Checking a proposed bound for the transverse-field Ising model on two triangles that share a side

Each site has a spin ½ with Pauli matrices X, Y, Z, and a string is a product of these. A bound on the lowest eigenvalue E₀ is claimed by adding the numbered lines. Is the proof sound, and is the claim true?
  (a) H = Z₁Z₂ + Z₁Z₃ + 4Z₂Z₃ + Z₂Z₄ + Z₃Z₄ − X₁ − 4X₂ − 4X₃ − X₄
    (1) Z₁Z₂ + Z₁Z₃ + 4Z₂Z₃ ≥ −4, as the strings commute, and their product keeps the three terms from all being negative
    (2) −X₁ ≥ −1
    (3) −4X₂ − X₄ + Z₂Z₄ ≥ −3√2, as these anticommute
    (4) −4X₃ + Z₃Z₄ ≥ −√17, as these anticommute
    Claim: E₀ ≥ −5 − 3√2 − √17
  (b) H = −2Z₁Z₂ − 2Z₁Z₃ − 2Z₂Z₃ − 2Z₂Z₄ − 2Z₃Z₄ − X₁ − X₂ − X₃ − X₄
    (1) −X₁ − 2Z₁Z₂ ≥ −√5, as these anticommute
    (2) −X₂ − 2Z₂Z₃ ≥ −√5, as these anticommute
    (3) −X₃ − 2Z₁Z₃ ≥ −√5, as these anticommute
    (4) −X₄ − 2Z₂Z₄ ≥ −√5, as these anticommute
    (5) −2Z₃Z₄ ≥ −2
    Claim: E₀ ≥ −2 − 4√5
  (c) H = −Z₁Z₂ − Z₁Z₃ − 2Z₂Z₃ − Z₂Z₄ − Z₃Z₄ − 5X₁ − 2X₂ − 2X₃ − 5X₄
    (1) −5X₁ − Z₁Z₂ ≥ −√26, as these anticommute
    (2) −2X₂ − 2Z₂Z₃ ≥ −2√2, as these anticommute
    (3) −2X₃ − Z₁Z₃ ≥ −√5, as these anticommute
    (4) −5X₄ − Z₂Z₄ − Z₃Z₄ ≥ −3√3, as these anticommute
    Claim: E₀ ≥ −2√2 − 3√3 − √5 − √26

Proved bounds are rounded outwards (lower ones down, upper ones up). Percentages come from the rounded numbers as printed.

(a) Line by line:
(1) (Z₁Z₂)(Z₁Z₃) = Z₂Z₃, so when the first two terms are negative the third is positive. The cheapest term to give up leaves −4.
(2) (−X₁)² = 1, so the minimum is −1.
(3) X₂ and X₄ commute, and leave the cross term 2(−4X₂)(−X₄) = 8X₂X₄. The square is 18 + 8X₂X₄, so the minimum is −√26, not −3√2.
(4) (−4X₃ + Z₃Z₄)² = 17, so the minimum is −√17.
The left sides add up to H. With line (3) corrected, the argument proves only E₀ ≥ −4 − 1 − √26 − √17 = −5 − √17 − √26 ≥ −14.2222, against the claimed −5 − 3√2 − √17 ≈ −13.3657.

For an upper bound, take these blocks side by side (unnormalized, with Z = 1 on ↑):
  2|↑↑↑⟩ + 4|↑↑↓⟩ + 4|↑↓↑⟩ + 3|↑↓↓⟩ + 3|↓↑↑⟩ + 4|↓↑↓⟩ + 4|↓↓↑⟩ + 2|↓↓↓⟩ on sites 1, 2 and 3, with ⟨X₁⟩ = 44/45, ⟨X₂⟩ = ⟨X₃⟩ = 8/9, ⟨Z₂⟩ = ⟨Z₃⟩ = 0, ⟨Z₁Z₂⟩ = ⟨Z₁Z₃⟩ = −1/9, ⟨Z₂Z₃⟩ = −19/45
  |↑⟩ + |↓⟩ on site 4, with ⟨X₄⟩ = 1, ⟨Z₄⟩ = 0
A term's mean is the product of its parts' means in the blocks. This gives ⟨H⟩ = −1/9 − 1/9 + 4·(−19/45) − 44/45 − 4·(8/9) − 4·(8/9) − 1 = −11. That does not contradict the claim.

On any set of mutually anticommuting strings P, Σ⟨P⟩² ≤ 1, because the operator Σ⟨P⟩P has the mean Σ⟨P⟩² and squares to that same number. These inequalities can be added with weights. The weighted sets
  3 × {Z₁Z₂, X₁}
  1 × {Z₁Z₂, X₂}
  4 × {Z₁Z₃, X₃}
  11 × {Z₂Z₃, X₂}
  5 × {Z₂Z₃, X₃}
  1 × {Z₂Z₄, X₂}
  3 × {Z₂Z₄, X₄}
  4 × {Z₃Z₄, X₃}
add up to 4⟨Z₁Z₂⟩² + 4⟨Z₁Z₃⟩² + 16⟨Z₂Z₃⟩² + 4⟨Z₂Z₄⟩² + 4⟨Z₃Z₄⟩² + 3⟨X₁⟩² + 13⟨X₂⟩² + 13⟨X₃⟩² + 3⟨X₄⟩² ≤ 32. By Cauchy–Schwarz, with each squared coupling divided by its coefficient in that sum,
  ⟨H⟩² ≤ 32·(1/4 + 1/4 + 16/16 + 1/4 + 1/4 + 1/3 + 16/13 + 16/13 + 1/3) = 6400/39,
so E₀ ≥ −80√39/39 ≥ −12.8103. The claim is true, though its proof was not sound.

Hence −12.8103 ≤ E₀ ≤ −11, a gap of 16% of the trial energy's depth below the spectrum's mean (at 0). Numerically (uncertified) E₀ ≈ −11.1024, so the lower bound has 94% of the slack.

(b) Line by line:
(1) (−X₁ − 2Z₁Z₂)² = 5, so the minimum is −√5.
(2) (−X₂ − 2Z₂Z₃)² = 5, so the minimum is −√5.
(3) (−X₃ − 2Z₁Z₃)² = 5, so the minimum is −√5.
(4) (−X₄ − 2Z₂Z₄)² = 5, so the minimum is −√5.
(5) (−2Z₃Z₄)² = 4, so the minimum is −2.
The left sides add up to H. So the proof is sound, and E₀ ≥ −2 − 4√5 ≥ −10.9443.

For an upper bound, take these blocks side by side:
  |↑↓⟩ + |↓↑⟩ + 7|↓↓⟩ on sites 1 and 3, with ⟨X₁⟩ = ⟨X₃⟩ = 14/51, ⟨Z₁⟩ = ⟨Z₃⟩ = −49/51, ⟨Z₁Z₃⟩ = 47/51
  |↑↓⟩ + |↓↑⟩ + 7|↓↓⟩ on sites 2 and 4, with ⟨X₂⟩ = ⟨X₄⟩ = 14/51, ⟨Z₂⟩ = ⟨Z₄⟩ = −49/51, ⟨Z₂Z₄⟩ = 47/51
This gives ⟨H⟩ = −2·(−49/51)·(−49/51) − 2·(47/51) − 2·(−49/51)·(−49/51) − 2·(47/51) − 2·(−49/51)·(−49/51) − 14/51 − 14/51 − 14/51 − 14/51 = −8950/867 ≤ −10.3229.

Hence −10.9443 ≤ E₀ ≤ −10.3229, a gap of 6.0% of the trial energy's depth below the spectrum's mean (at 0). Numerically E₀ ≈ −10.4364, so the lower bound has 82% of the slack.

(c) Line by line:
(1) (−5X₁ − Z₁Z₂)² = 26, so the minimum is −√26.
(2) (−2X₂ − 2Z₂Z₃)² = 8, so the minimum is −2√2.
(3) (−2X₃ − Z₁Z₃)² = 5, so the minimum is −√5.
(4) Z₂Z₄ and Z₃Z₄ commute, and leave the cross term 2(−Z₂Z₄)(−Z₃Z₄) = 2Z₂Z₃. The square is 27 + 2Z₂Z₃, so the minimum is −√29, not −3√3.
The left sides add up to H. With line (4) corrected, the argument proves only E₀ ≥ −√26 − 2√2 − √5 − √29 = −2√2 − √5 − √26 − √29 ≥ −15.5487, against the claimed −2√2 − 3√3 − √5 − √26 ≈ −15.3597.

For an upper bound, start from the state with X₁ = X₂ = X₃ = X₄ = 1. With c = cos θ and s = sin θ, U = exp(iθG/2) has U†PU = cP + i·sPG if P anticommutes with G. Apply U in turn for
  G = Y₂Z₃, c₁ = 15/17, s₁ = 8/17
  G = Y₁Z₂, c₂ = 40/41, s₂ = 9/41
  G = Z₂Y₄, c₃ = 40/41, s₃ = 9/41
Only products of the fixed strings have nonzero means in the starting state, so ⟨Z₁Z₂⟩ = s₂ = 9/41, ⟨Z₁Z₃⟩ = s₁s₂ = 72/697, ⟨Z₂Z₃⟩ = s₁ = 8/17, ⟨Z₂Z₄⟩ = s₃ = 9/41, ⟨Z₃Z₄⟩ = s₁s₃ = 72/697, ⟨X₁⟩ = c₂ = 40/41, ⟨X₂⟩ = c₁c₂c₃ = 24000/28577, ⟨X₃⟩ = c₁ = 15/17, ⟨X₄⟩ = c₃ = 40/41. This gives ⟨H⟩ = −9/41 − 72/697 − 2·(8/17) − 9/41 − 72/697 − 5·(40/41) − 2·(24000/28577) − 2·(15/17) − 5·(40/41) ≤ −14.7872. That does not contradict the claim.

The weighted sets
  5 × {Z₁Z₂, X₁}
  5 × {Z₁Z₃, X₁}
  4 × {Z₂Z₃, X₂}
  4 × {Z₂Z₃, X₃}
  5 × {Z₂Z₄, X₄}
  5 × {Z₃Z₄, X₄}
add up to 5⟨Z₁Z₂⟩² + 5⟨Z₁Z₃⟩² + 8⟨Z₂Z₃⟩² + 5⟨Z₂Z₄⟩² + 5⟨Z₃Z₄⟩² + 10⟨X₁⟩² + 4⟨X₂⟩² + 4⟨X₃⟩² + 10⟨X₄⟩² ≤ 28. By Cauchy–Schwarz,
  ⟨H⟩² ≤ 28·(1/5 + 1/5 + 4/8 + 1/5 + 1/5 + 25/10 + 4/4 + 4/4 + 25/10) = 1162/5,
so E₀ ≥ −15.2447. The claim is true, though its proof was not sound.

Hence −15.2447 ≤ E₀ ≤ −14.7872, a gap of 3.1% of the trial energy's depth below the spectrum's mean (at 0). Numerically E₀ ≈ −14.9409, so the lower bound has 66% of the slack.